Quantum Max Cut on a bipartite graph with 9 vertices and 12 edges

On 9 qubits, hᵢⱼ = (1 − SWAPᵢⱼ)/2 projects on a singlet. Bound the top eigenvalue λ of Σ hᵢⱼ over the 12 edges 1–2, 1–8, 2–3, 3–4, 4–5, 4–7, 4–9, 5–6, 6–7, 6–9, 7–8, 8–9.

Bounds are rounded outwards (lower ones down, upper ones up). Percentages come from the printed bounds, and the share of λ that the matching achieves is rounded down.

Any state's score bounds λ from below. A maximum cut, {1,3,5,7,9} | {2,4,6,8}, takes every edge, and scores 12/2 as a product state. Singlets on the matching 2–3, 4–9, 5–6, 7–8 leave 1/4 on the other edges, and score 4 + 8/4 = 6.

From above, a star of d edges has Σh ≤ (d+1)/2, so the positive parts of 2⟨h⟩ − 1 form a fractional matching. Its dual, yᵢ + yⱼ ≥ 1 with y = 1 on {2,4,6,8} (0 elsewhere), gives λ ≤ (12 + 4)/2 = 8.

Squares of Hermitian operators are nonnegative, and expand by h² = h and {hᵢⱼ, hᵢₖ} = (hᵢⱼ + hᵢₖ − hⱼₖ)/2.
  (3 − 2(h₁₂ + h₂₃))² = 9 − 6(h₁₂ + h₂₃) − 2h₁₃, weight 5
  (5 − 2(h₃₄ + h₄₅ + h₄₇ + h₄₉))² = 25 − 10(h₃₄ + h₄₅ + h₄₇ + h₄₉) − 2(h₃₅ + h₃₇ + h₃₉ + h₅₇ + h₅₉ + h₇₉), weight 3
  (2 − (h₅₆ + h₆₇ + h₆₉))² = 4 − 2(h₅₆ + h₆₇ + h₆₉) − 0.5(h₅₇ + h₅₉ + h₇₉), weight 15
  (2 − (h₁₈ + h₇₈ + h₈₉))² = 4 − 2(h₁₈ + h₇₈ + h₈₉) − 0.5(h₁₇ + h₁₉ + h₇₉), weight 15
The weighted sum is ≥ 0, with constant 5×9 + 3×25 + 15×4 + 15×4 = 240. Dropping non-edges, each coefficient of −h should reach 30:
  1–2: 5×6 = 30
  1–8: 15×2 = 30
  2–3: 5×6 = 30
  3–4: 3×10 = 30
  4–5: 3×10 = 30
  4–7, 4–9: 3×10 = 30
  5–6: 15×2 = 30
  6–7, 6–9: 15×2 = 30
  7–8, 8–9: 15×2 = 30
So λ ≤ 240/30 = 8.

Diagonalization certifies 7.76459 ≤ λ ≤ 7.76460. Measured from the lower end, the stars are 3.0% off and these squares 3.0%. At level k of a hierarchy, a semidefinite program finds the best sum of squares of degree-k polynomials in Paulis or swaps:
  Pauli level 1 (29 moments): λ ≤ 12.0001, 55% off
  swap level 1 (281 moments): λ ≤ 7.8212, 0.73% off
  Pauli level 2 (281 moments, 0.1 s): λ ≤ 7.7772, 0.16% off
  swap level 1 plus products of two edges (642 moments, 0.7 s): λ ≤ 7.76460, <0.001% off

Uncertified ⟨h⟩ at swap level 1 (in brackets, the top eigenstate), for one edge of each symmetry class: 0.71 (0.71) on 1–2, 0.63 (0.62) on 1–8, 0.75 (0.74) on 2–3, 0.58 (0.56) on 3–4, 0.65 (0.65) on 4–5, 0.60 (0.61) on 4–7, 0.69 (0.70) on 5–6, 0.64 (0.63) on 6–7, 0.66 (0.65) on 7–8.

Total spin 9/2 scores 0. For each lower total spin S, the top eigenvalue, and its bound from swap level 1 with ⟨hS²⟩ = S(S+1)⟨h⟩ imposed:
  S = 7/2, irrep [8,1], dimension 9 − 1 = 8: 3.018; bound 3.019
  S = 5/2, irrep [7,2], dimension 36 − 9 = 27: 5.165; bound 5.283
  S = 3/2, irrep [6,3], dimension 84 − 36 = 48: 6.793; bound 6.929
  S = 1/2, irrep [5,4], dimension 126 − 84 = 42: 7.765; bound 7.815
Only S = 1/2 has a bound reaching λ.

By the printed squares alone, the matching achieves 6/8 ≥ 75.0% of λ.